A renormalized lower bound for the spin-1 XY chain with a field along z

Each site n ∈ ℤ has a spin Sₙ of length 1 (ħ = 1), and

H = Σₙ [−SˣₙSˣₙ₊₁ − 0.75 SʸₙSʸₙ₊₁ − Sᶻₙ].

Bound the ground-state energy per site, e, by consistent marginals that a matrix-product tensor compresses.

Bounds are rounded outwards (lower ones down, upper ones up). Gaps come from the printed numbers.

Take the matrix-product state with A(+) = [[9, −3], [3, 4]], A(0) = [[8, 2], [−2, 2]] and A(−) = [[3, 2], [−2, −1]]. On the entries 11, 12, 22 of a symmetric M, its transfer map M → ΣAMAᵀ is [[154, −10, 17], [5, 32, −10], [17, 20, 21]], with leading eigenvalue 155.92. Contracting with the left and right fixed points [[0.885, −0.026], [−0.026, 0.115]] and [[0.885, 0.026], [0.026, 0.115]] (shown rounded) gives ⟨SˣₙSˣₙ₊₁⟩ = 0.74247, ⟨SʸₙSʸₙ₊₁⟩ = 0.12455 and ⟨Sᶻₙ⟩ = 0.44043, so e ≤ −1.2763. Bond dimension χ = 32 gives e ≤ −1.277219. The best product state found has −1.250000, which puts the correlation energy at about 0.027219. Gaps to −1.277219, in brackets below, are fractions of that.

Minimizing the energy over density matrices of a window whose left and right marginals agree gives e ≥ −1.391 on 2 sites (418%), −1.304 on 3 (98%), −1.291 on 4 (51%) and −1.2802 on 5 (11%), the last in 3 s.

Beyond four sites, keep only ω = (1⊗W⊗1)ρ(1⊗W⊗1)ᵀ, of side 9χ², where W sends the inner spins to the product of their matrices: ++ → [[72, −39], [39, 7]], +0 → [[78, 12], [16, 14]], +− → [[33, 21], [1, 2]], 0+ → [[78, −16], [−12, 14]], 00 → [[60, 20], [−20, 0]], 0− → [[20, 14], [−10, −6]], −+ → [[33, −1], [−21, 2]], −0 → [[20, 10], [−14, −6]], −− → [[5, 4], [−4, −3]], and so on. If R and L multiply in one more spin's matrix on the right and on the left, the next length's ω′ ⪰ 0 has tr_right ω′ = (1⊗R)ω(1⊗R)ᵀ and tr_left ω′ = (L⊗1)ω(L⊗1)ᵀ. The state is also averaged over the rotation by π about z, which the four-site ρ must respect. The true state meets all these conditions whatever the tensor, so each entry below is a lower bound on e. A column ends when it stalls, closes the gap or grows costly.

sites | side of ρ | the tensor above | a χ = 3 tensor with energy −1.277196
6 | 729 | −1.2794 (8.0%), 0.2 s | −1.2793 (7.6%), 2 s
8 | 6561 | −1.27803 (3.0%), 0.4 s | −1.27761 (1.4%), 5 s
12 | 3¹² | −1.27778 (2.1%), 0.6 s | −1.277263 (0.16%), 11 s
16 | 3¹⁶ | −1.27777 (2.0%), 1 s | −1.277250 (0.11%), 16 s
24 | 3²⁴ | not run | −1.277250 (0.11%), 23 s

Compression leaves a gap of 0.000031 at best in this table, 96 times smaller than the 0.002981 of five full sites. A random χ = 2 tensor gives −1.2797 (9.1%) on 12 sites. Altogether −1.277250 ≤ e ≤ −1.277219. The lower bound comes from the table's entry for 24 sites and χ = 3, and the upper from the state with χ = 32, by separate certificates that are not printed.

uncertified mean | optimum on 24 sites, χ = 3 | a trial state of large χ
SˣₙSˣₙ₊₁ | 0.7297 | 0.7300
SʸₙSʸₙ₊₁ | 0.1231 | 0.1226
Sᶻₙ | 0.4552 | 0.4552